The lowest band of a two-dimensional electron in a reversing magnetic field

H = −∂²/∂x² + (−i∂/∂y − A(x))² + V(x) acts in the continuum plane. The field B = A′ is 1 for x < 0, −2 for 0 < x < 1.5, −1 for 1.5 < x < 2 and 1 for x > 2, and A(0) = 0. V is −0.5 for 1.5 < x < 2, and otherwise 0. Enclose E, the bottom of the spectrum.

Bounds are rounded outwards (lower ones down, upper ones up), and the least values of G and the parabolas' minima are rounded down. Gaps come from the printed numbers.

Here A = x, −2x, −x − 1.5 and x − 5.5 in turn. For ψ = e^(iky)f(x), the potential for f is (A − k)² + V, with lowest level E(k). The commutator of the two velocities gives H ≥ −B + V ≥ −1. Keeping some kinetic energy, H ≥ −0.9975∂²/∂x² + 0.05B + V, a potential with steps 0.05, −0.1, −0.55 and 0.05 whose spectrum starts above −0.003.

From above, take f = 5x − x² on 0 < x < 5, and 0 elsewhere.
x | ∫f² | ∫f′² | ∫Af² | ∫A²f²
0 to 1.5 | 1359/80 | 39/2 | −2349/64 | 19197/224
1.5 to 2 | 3859/240 | 7/6 | −100673/1920 | 287813/1680
2 to 5 | 711/10 | 21 | −1773/10 | 132147/280
The best k is ⟨A⟩ ≈ −2.5578, with energy 0.4000 + 6.9981 − 6.5423 − 0.0772 (the last from V), so E ≤ 0.779.

At k = −2.8, for any continuous F, expanding ∫(f′ + Ff)² ≥ 0 bounds E(k) by the least of G = F′ − F² + (A + 2.8)² + V.
x | F | G | least
below 0 | 1.04 + 0.4x | 7.1584 + 4.768x + 0.84x² | 0.392
0 to 0.25 | 1.04 − 4.84x | 1.9184 − 1.1328x − 19.4256x² | 0.421
0.25 to 0.5 | 0.4 − 2.28x | 5.4 − 9.376x − 1.1984x² | 0.412
0.5 to 0.75 | −0.48 − 0.52x | 7.0896 − 11.6992x + 3.7296x² | 0.413
0.75 to 1 | −1.14 + 0.36x | 6.9004 − 10.3792x + 3.8704x² | 0.391
1 to 1.25 | −1.46 + 0.68x | 6.3884 − 9.2144x + 3.5376x² | 0.397
1.25 to 1.5 | −1.51 + 0.72x | 6.2799 − 9.0256x + 3.4816x² | 0.430
1.5 to 1.75 | −1.99 + 1.04x | −1.7301 + 1.5392x − 0.0816x² | 0.395
1.75 to 2 | −1.43 + 0.72x | −0.1349 − 0.5408x + 0.4816x² | 0.393
2 to 2.25 | −0.39 + 0.2x | 7.3379 − 5.244x + 0.96x² | 0.398
2.25 to 2.5 | −0.84 + 0.4x | 6.9844 − 4.728x + 0.84x² | 0.414
2.5 to 2.75 | −1.04 + 0.48x | 6.6884 − 4.4016x + 0.7696x² | 0.404
2.75 to 3 | −1.04 + 0.48x | 6.6884 − 4.4016x + 0.7696x² | 0.394
3 to 3.25 | −1.04 + 0.48x | 6.6884 − 4.4016x + 0.7696x² | 0.410
3.25 to 3.5 | −0.65 + 0.36x | 7.2275 − 4.932x + 0.8704x² | 0.392
3.5 to 3.75 | 0.05 + 0.16x | 7.4475 − 5.416x + 0.9744x² | 0.427
3.75 to 4 | 1.7 − 0.28x | 4.12 − 4.448x + 0.9216x² | 0.400
above 4 | −3.42 + x | −3.4064 + 1.44x | 2.353
So E(−2.8) ≥ 0.391, against an uncertified estimate of 0.647.

Outside −6 ≤ k ≤ 2.5, |A − k| ≥ 2.5 for 0 ≤ x ≤ 2. Any zero of A − k then has 2.5 magnetic lengths of uniform field on each side. Cut out with Neumann ends, that oscillator starts above 0.98|B|, and the potential is higher everywhere else, so E(k) ≥ 0.98. In between, E(k) − k² is a minimum of functions linear in k, so it's concave and lies above its chords. Fine step potentials bound E(k) at each node:
k | E(k) ≥ | parabola below E back to the last node (rounded) | its minimum
−6 | 0.999 | – | –
−5 | 0.999 | k² + 11.0000k + 30.9990 | 0.749 at −5.50
−4 | 0.999 | k² + 9.0000k + 20.9990 | 0.749 at −4.50
−3.3 | 0.847 | k² + 7.0829k + 13.3304 | 0.788 at −3.54
−3 | 0.683 | k² + 5.7533k + 8.9430 | 0.683 at −3
−2.8 | 0.647 | k² + 5.6200k + 8.5430 | 0.646 at −2.81
−2.6 | 0.660 | k² + 5.4650k + 8.1090 | 0.642 at −2.73
−2 | 0.860 | k² + 4.9333k + 6.7267 | 0.642 at −2.47
−1.5 | 0.871 | k² + 3.5220k + 3.9040 | 0.802 at −1.76
−1 | 0.778 | k² + 2.3140k + 2.0920 | 0.753 at −1.16
−0.6 | 0.845 | k² + 1.7675k + 1.5455 | 0.764 at −0.88
0 | 0.999 | k² + 0.8567k + 0.9990 | 0.815 at −0.43
1.2 | 0.999 | k² − 1.2000k + 0.9990 | 0.639 at 0.60
1.8 | 0.999 | k² − 3.0000k + 3.1590 | 0.909 at 1.50
2.5 | 0.999 | k² − 4.3000k + 5.4990 | 0.876 at 2.15
The weakest stretch, 0 to 1.2, gives E ≥ 0.639.

Finite elements at k = −2.758 give E ≤ 0.64636. Adding nodes where the bound is weakest, with each E(k) bounded to five places:
nodes | weakest k | lower | gap/max abs(B) | seconds
2 | −1.75 | −18 | 9.3 | 0.9
4 | −3.98 | −3.1 | 1.9 | 2
7 | −1.03 | −0.08 | 0.36 | 2
11 | −1.46 | 0.568 | 0.039 | 4
16 | −2.73 | 0.6428 | 0.0018 | 5
19 | −2.75 | 0.64623 | 6.5e-5 | 6
With 19 nodes, the parabolas stay above the unrounded upper bound outside [−2.8, −2.73], so any minimizing k lies there.

At k = −2.758, ⟨x⟩ ≈ 2.30, ⟨(A − k)²⟩ ≈ 0.339 and E″ ≈ 1.2, and the regions hold 8.5e-4, 0.1643, 0.2054 and 0.6294 of the state (uncertified). The band dips at least 0.353 below the bulk Landau level 1.